The low levels of HeH₁₈¹⁹⁺ as a centred octahedron with a larger concentric cuboctahedron

Nucleus 1 (charge 2) is at the origin; nuclei 2–7 (charge 1) are 0.8 from the origin along ±x, ±y and ±z; nuclei 8–19 (charge 1) are 1.2 from the origin along the permutations of (±1,±1,0). They are held fixed. An electron in ℝ³, at distances r₁, …, r₁₉ from them, has H = −½Δ − 2/r₁ − 1/r₂ − … − 1/r₁₉ in atomic units. Which levels lie below −11.52, and in what order?

Bounds are rounded outwards (lower ones down, upper ones up). Gaps come from the printed bounds.

The point group Oh makes the sites within {2–7} and {8–19} equivalent. Its 10 symmetry sectors are named here by a function that belongs to each, about the centroid, (s) being the invariant one; (x²−y²) is 2-fold, and (x,y,z), (xy) and (z(x²−y²)) are 3-fold. The second level of (s) is called 2(s). One s orbital on each of the 19 sites spans 3×(s), 2×(x,y,z), (xy), 2×(x²−y²) and (z(x²−y²)).

The table gives the distances Rᵢⱼ and, from their unrounded values, the potential of the other charges Zⱼ and ⟨H⟩ (rounded up) in each nucleus's own 1s orbital.
site | to 1 | to 2–7 | to 8–19 | Σ Zⱼ/Rᵢⱼ | 1s energy
1 | – | 0.8 (×6) | 1.2 (×12) | 17.5 | −18.4
2 | 0.8 | 1.13 (×4), 1.6 | 0.850 (×4), 1.44 (×4), 1.85 (×4) | 16.3 | −12.9
8 | 1.2 | 0.850 (×2), 1.44 (×2), 1.85 (×2) | 1.2 (×4), 1.70 (×2), 2.08 (×4), 2.4 | 13.3 | −11.5

By Birman–Schwinger, the levels below −(4.8)²/2 are as many as the eigenvalues above 4.8 of Σ ZᵢPᵢₙ/n, where Zᵢ is site i's charge and Pᵢₙ projects on its shell n of Sturmians (hydrogen orbitals with exponent 4.8) in the inner product of −½Δ + 11.52. Past shell N, replacing 1/n by 0 can only lower that count, and by 1/(N+1) only raise it. The larger count is finite once 20/(N+1) < 4.8, from N = 4 on. Interval arithmetic gives these numbers of levels in each sector, and of states in all:
N | (s) | (x,y,z) | (xy) | (x²−y²) | others | states | time
2 | ≥0 | ≥0 | ≥0 | ≥0 | ≥0 | ≥0 | 30 ms
3 | ≥1 | ≥0 | ≥0 | ≥0 | ≥0 | ≥1 | 40 ms
4 | 1–3 | 0–3 | 0–1 | 0–2 | 0–1 | 1–22 | 0.1 s
6 | 2 | 1 | 0–1 | 0–1 | 0 | 5–10 | 0.2 s
8 | 2 | 1 | 1 | 1 | 0 | 10 | 0.4 s
So exactly 10 states, not counting spin, lie below −11.52.

Moving the exponent from 4.8 until a count changes encloses each level E.
level | N=4 (0.2 s) | N=8 (0.4 s) | N=13 (5.4 s) | functions | last gap/(−E)
1(s) | [−19.8, −15.5] | [−19.086, −19.014] | [−19.064, −19.046] | 443 | 0.09%
2(s) | [−15.4, −8.4] | [−13.48, −13.29] | [−13.436, −13.407] | 443 | 0.2%
1(x,y,z) | [−16.3, −11.1] | [−15.361, −15.313] | [−15.3507, −15.3433] | 1081 | 0.05%
1(xy) | [−14.0, −7.4] | [−12.39, −12.27] | [−12.3665, −12.3579] | 975 | 0.07%
1(x²−y²) | [−14.4, −7.5] | [−12.72, −12.57] | [−12.691, −12.678] | 752 | 0.1%
Of 9 pairs of levels in different sectors, these columns order 2, 9 and 9. N = 13 proves 1(s) < 1(x,y,z) < 2(s) < 1(x²−y²) < 1(xy).

The first excitation, to 1(x,y,z), costs between 3.69 and 3.73.

With all lengths times 2, N = 13 gives 1(s) in [−10.768, −10.694], 1(x,y,z) in [−8.811, −8.798], 2(s) in [−8.427, −8.361], 1(x²−y²) in [−7.933, −7.907] and 1(xy) in [−7.565, −7.553]. So these levels have the same order at both sizes.